The one-dimensional soft-Coulomb model of H₅⁺

Four electrons on a continuous line repel by w(r) = 1/√(r² + 1), in atomic units. Fixed nuclei of charges 1, 1, 1, 1 and 1 at x = −6.25, −3.25, −0.75, 2.25 and 6.25 attract each with v(x) = −1/√((x + 6.25)² + 1) − 1/√((x + 3.25)² + 1) − 1/√((x + 0.75)² + 1) − 1/√((x − 2.25)² + 1) − 1/√((x − 6.25)² + 1). E is the lowest singlet, and E′ the lowest triplet. Nuclear repulsion is not included.

Bounds, including those on v and orbital energies, are rounded outwards (lower ones down, upper ones up). Gaps come from the printed numbers.

Cutting the line at ±15 with Neumann conditions can only lower E, and v ≥ −0.374 outside. With one, two, three or four electrons out there, their repulsion dropped and the rest bounded as below, the energy is at least −4.249 − 0.374 = −4.623, −3.204 − 2 × 0.374 = −3.952, −1.817 − 3 × 0.374 = −2.939 or −4 × 0.374 = −1.496. So a lower bound for |x| < 15 holds on the whole line, up to −4.623.

At the nuclei, v(−6.25) = −1 − 1/√10 − 1/√31.25 − 1/√73.25 − 1/√157.25 = −1.692, v(−3.25) = −1/√10 − 1 − 1/√7.25 − 1/√31.25 − 1/√91.25 = −1.971, v(−0.75) = −1/√31.25 − 1/√7.25 − 1 − 1/√10 − 1/√50 = −2.008, v(2.25) = −1/√73.25 − 1/√31.25 − 1/√10 − 1 − 1/√17 = −1.854 and v(6.25) = −1/√157.25 − 1/√91.25 − 1/√50 − 1/√17 − 1 = −1.568. Inside the cuts, orbitals 1 to 5 have energies of at least −1.817, −1.627, −1.473, −1.314, −1.229. Dropping w gives E ≥ −2 × 1.817 − 2 × 1.627 = −6.888.

A preliminary trial state gives E ≤ −5.01. Bazley's inequality w ≥ P[P(w + c)⁻¹P]⁻¹P − c holds for any projection P and shift c > 0. If P keeps the orbital products with energy under the cutoff −5.01 + 6c, all others stay at or above −5.01, and a finite matrix gives the bound. Projected singly, the pairs in the orbitals (1,1,2,2), even or odd under exchange, would trade means for harmonic means:
pair | number | ⟨w⟩ | 1/⟨1/(w + 0.05)⟩ − 0.05
(1,1) even | 1 | 0.583 | 0.472
(1,2) odd | 3 | 0.420 − 0.120 ≈ 0.300 | 0.259
(1,2) even | 1 | 0.420 + 0.120 ≈ 0.540 | 0.424
(2,2) even | 1 | 0.435 | 0.291
First order is about −6.888 + 0.583 + 3 × 0.300 + 0.540 + 0.435 ≈ −4.430. The cutoff −4.71 keeps 398 singlets and gives −5.031. The best trial state's main configurations in the first eight orbitals have these uncertified weights.
orbitals | energy | in that matrix's lowest state | in the best trial state
(1,1,2,4) | −2 × 1.817 − 1.627 − 1.314 = −6.575 | 0.2673 | 0.2626
(1,1,2,5) | −2 × 1.817 − 1.627 − 1.229 = −6.490 | 0.1177 | 0.1165
(1,2,3,4) | −1.817 − 1.627 − 1.473 − 1.314 = −6.231 | 0.0745 | 0.0761
(1,2,3,5) | −1.817 − 1.627 − 1.473 − 1.229 = −6.146 | 0.0720 | 0.0736
(1,1,4,4) | −2 × 1.817 − 2 × 1.314 = −6.262 | 0.0653 | 0.0650
(1,1,2,2) | −2 × 1.817 − 2 × 1.627 = −6.888 | 0.0666 | 0.0645
(1,2,2,3) | −1.817 − 2 × 1.627 − 1.473 = −6.544 | 0.0377 | 0.0376
all others | – | 0.2989 | 0.3041

Rayleigh–Ritz with walls at ±15 gives upper bounds, and gaps are relative to w's effect, 1.86.
c | cutoff | Neumann states | lower | upper | gap | time
0.05 | −4.71 | 398 | −5.0309 | −5.0275 | 0.18% | 0.16 s
0.2 | −3.81 | 1364 | −5.0292 | −5.0281 | 0.059% | 1.3 s
So −5.0292 ≤ E ≤ −5.0281. Removing electrons in turn (the least spin is lowest, by Lieb–Mattis) leaves H₅²⁺ in [−4.24792, −4.24743], costing 0.78018 to 0.78177, then H₅³⁺ in [−3.20367, −3.20366], costing 1.04376 to 1.04426, then H₅⁴⁺ in [−1.81671, −1.81670], costing 1.38695 to 1.38697.

The same method encloses the other state.
state | bound without w (inside the cuts) | main orbitals and weight | lower | upper | minus E
lowest triplet | −6.734 | (1,1,2,5), 24% | −5.0198 | −5.0182 | [0.0083, 0.0110]

Moving the five nuclei gives:
spacings | nuclear repulsion | that plus E | E′ − E (≥ 0 by Lieb–Mattis)
2, 1.5, 2, 3 | 2.9587 | [−3.0875, −3.0833] | [0.0400, 0.0487]
2.5, 2, 2.5, 3.5 | 2.4232 | [−3.0492, −3.0455] | [0.0170, 0.0248]
3, 2.5, 3, 4 | 2.04685 | [−2.9824, −2.9812] | [0.0083, 0.0110]
3.5, 3, 3.5, 4.5 | 1.7696 | [−2.9172, −2.9153] | [0.0024, 0.0066]
4.5, 4, 4.5, 5.5 | 1.3904 | [−2.81242, −2.81171] | [0, 0.00191]
The total rises at each step outwards.